Slicing a valley into transverse oscillators

(a) A particle in two dimensions has H = −∇² + V with V = 3x⁴ + 3x³ + (x² + 1/2)²y² (ħ²/2m = 1). E₀ is its lowest energy. Bound E₀ from below by solving for y at fixed x, and from above by a trial state.
(b) As in (a), with V = 3x⁴ + 3x³ + (2x² + 1/2)²y².
(c) As in (a), with V = 3x⁴ + 3x³ + (4x² + 1/2)²y².

Bounds are rounded outwards (lower ones down, upper ones up). Gaps and percentages come from the rounded numbers as printed.

(a) At fixed x the y oscillator has energy at least x² + 1/2. So E₀ is at least the lowest level of a particle on the line, for which now V = 3x⁴ + 3x³ + x² + 1/2. For real W(x), integrating ‖ψ′ + Wψ‖² by parts gives H = A†A + U, with A = d/dx + W and U = V + W′ − W². As A†A ≥ 0, E₀ ≥ inf U, and a number lies under U if the difference can be written with no negative term.

With W = ax, U = 3x⁴ + 3x³ + (1 − a²)x² + a + 1/2, and inf U is largest near a = 0.947. For W = x,
  W′ = 1 and W² = x²
  U = 3x⁴ + 3x³ + 3/2
  U − 7/6 = 3x⁴ + 3x³ + 1/3 = 3(x² + x/2 − 1/6)² + (1/4)(x + 1)² ≥ 0
so E₀ ≥ 7/6 > 1.16.

With W = bx + a, U = 3x⁴ + 3x³ + (1 − b²)x² − 2abx − a² + b + 1/2, and inf U is largest near a = 0.309 and b = 1.41. For W = 4x/3 + 1/3,
  W′ = 4/3 and W² = 16x²/9 + 8x/9 + 1/9
  U = 3x⁴ + 3x³ − 7x²/9 − 8x/9 + 31/18
  U − 40/27 = 3x⁴ + 3x³ − 7x²/9 − 8x/9 + 13/54 = (x − 1/3)²[3(x + 5/6)² + 1/12] + x²/18 ≥ 0
so E₀ ≥ 40/27 > 1.48.

Upper bound, in the plane. Under ψ², let x and y be independent Gaussians with variances α and β, and means x₀ and 0. The Gaussian has ⟨H⟩ = 1/(4α) + 1/(4β) + 3x₀⁴ + 3x₀³ + 18x₀²α + 9x₀α + 9α² + β(x₀⁴ + 6x₀²α + x₀² + 3α² + α + 1/4), and α = 1/4, β = 1/2 and x₀ = −1/4 give E₀ ≤ 1 + 1/2 + 63/256 + 217/512 = 1111/512 < 2.17.

So 1.48 ≤ E₀ ≤ 2.17, a gap of 29% of the zero-point energy (2.39). Numerically (uncertified) E₀ ≈ 2.075. On the same scale the lower bounds 1.16 and 1.48 miss it by 38% and 25%, and the upper by 4.0%. The problem on the line has its level near 2.024, so slicing causes 8.6% of the best lower bound's miss.

(b) At fixed x the y oscillator has energy at least 2x² + 1/2. So E₀ is at least the lowest level of a particle on the line, for which now V = 3x⁴ + 3x³ + 2x² + 1/2.

With W = ax, U = 3x⁴ + 3x³ + (2 − a²)x² + a + 1/2, and inf U is largest near a = 1.25. For W = 3x/2,
  W′ = 3/2 and W² = 9x²/4
  U = 3x⁴ + 3x³ − x²/4 + 2
  U − 3/2 = 3x⁴ + 3x³ − x²/4 + 1/2 = 3(x² + x/2 − 1/4)² + (1/2)(x + 3/4)² + 1/32 ≥ 0
so E₀ ≥ 3/2 = 1.5.

With W = bx + a, U = 3x⁴ + 3x³ + (2 − b²)x² − 2abx − a² + b + 1/2, and inf U is largest near a = 0.227 and b = 1.66. For W = 7x/4 + 1/4,
  W′ = 7/4 and W² = 49x²/16 + 7x/8 + 1/16
  U = 3x⁴ + 3x³ − 17x²/16 − 7x/8 + 35/16
  U − 11/6 = 3x⁴ + 3x³ − 17x²/16 − 7x/8 + 17/48 = 3(x² + x/2 − 1/3)² + (3/16)(x + 1/3)² ≥ 0
so E₀ ≥ 11/6 > 1.83.

Upper bound, in the plane. The Gaussian has ⟨H⟩ = 1/(4α) + 1/(4β) + 3x₀⁴ + 3x₀³ + 18x₀²α + 9x₀α + 9α² + β(4x₀⁴ + 24x₀²α + 2x₀² + 12α² + 2α + 1/4), and α = 1/5, β = 2/5 and x₀ = −1/5 give E₀ ≤ 5/4 + 5/8 + 78/625 + 3521/6250 = 64079/25000 < 2.57.

So 1.83 ≤ E₀ ≤ 2.57, a gap of 27% of the zero-point energy (2.73). Numerically (uncertified) E₀ ≈ 2.415. On the same scale the lower bounds 1.50 and 1.83 miss it by 34% and 21%, and the upper by 5.7%. The problem on the line has its level near 2.309, so slicing causes 18% of the best lower bound's miss.

(c) At fixed x the y oscillator has energy at least 4x² + 1/2. So E₀ is at least the lowest level of a particle on the line, for which now V = 3x⁴ + 3x³ + 4x² + 1/2.

With W = ax, U = 3x⁴ + 3x³ + (4 − a²)x² + a + 1/2, and inf U is largest near a = 1.81. For W = 7x/4,
  W′ = 7/4 and W² = 49x²/16
  U = 3x⁴ + 3x³ + 15x²/16 + 9/4
  U − 9/4 = 3x⁴ + 3x³ + 15x²/16 = 3x²(x + 1/2)² + 3x²/16 ≥ 0
so E₀ ≥ 9/4 = 2.25.

With W = bx + a, U = 3x⁴ + 3x³ + (4 − b²)x² − 2abx − a² + b + 1/2, and inf U is largest near a = 0.146 and b = 2.12. For W = 11x/5 + 1/5,
  W′ = 11/5 and W² = 121x²/25 + 22x/25 + 1/25
  U = 3x⁴ + 3x³ − 21x²/25 − 22x/25 + 133/50
  U − 121/50 = 3x⁴ + 3x³ − 21x²/25 − 22x/25 + 6/25 = (x − 1/3)²[3(x + 5/6)² + 11/150] + (1/300)(x + 1/3)² ≥ 0
so E₀ ≥ 121/50 = 2.42.

Upper bound, in the plane. The Gaussian has ⟨H⟩ = 1/(4α) + 1/(4β) + 3x₀⁴ + 3x₀³ + 18x₀²α + 9x₀α + 9α² + β(16x₀⁴ + 96x₀²α + 4x₀² + 48α² + 4α + 1/4), and α = 1/6, β = 1/3 and x₀ = −1/12 give E₀ ≤ 3/2 + 3/4 + 997/6912 + 3097/3888 < 3.20.

So 2.42 ≤ E₀ ≤ 3.20, a gap of 24% of the zero-point energy (3.29). Numerically (uncertified) E₀ ≈ 2.974. On the same scale the lower bounds 2.25 and 2.42 miss it by 22% and 17%, and the upper by 6.9%. The problem on the line has its level near 2.781, so slicing causes 35% of the best lower bound's miss.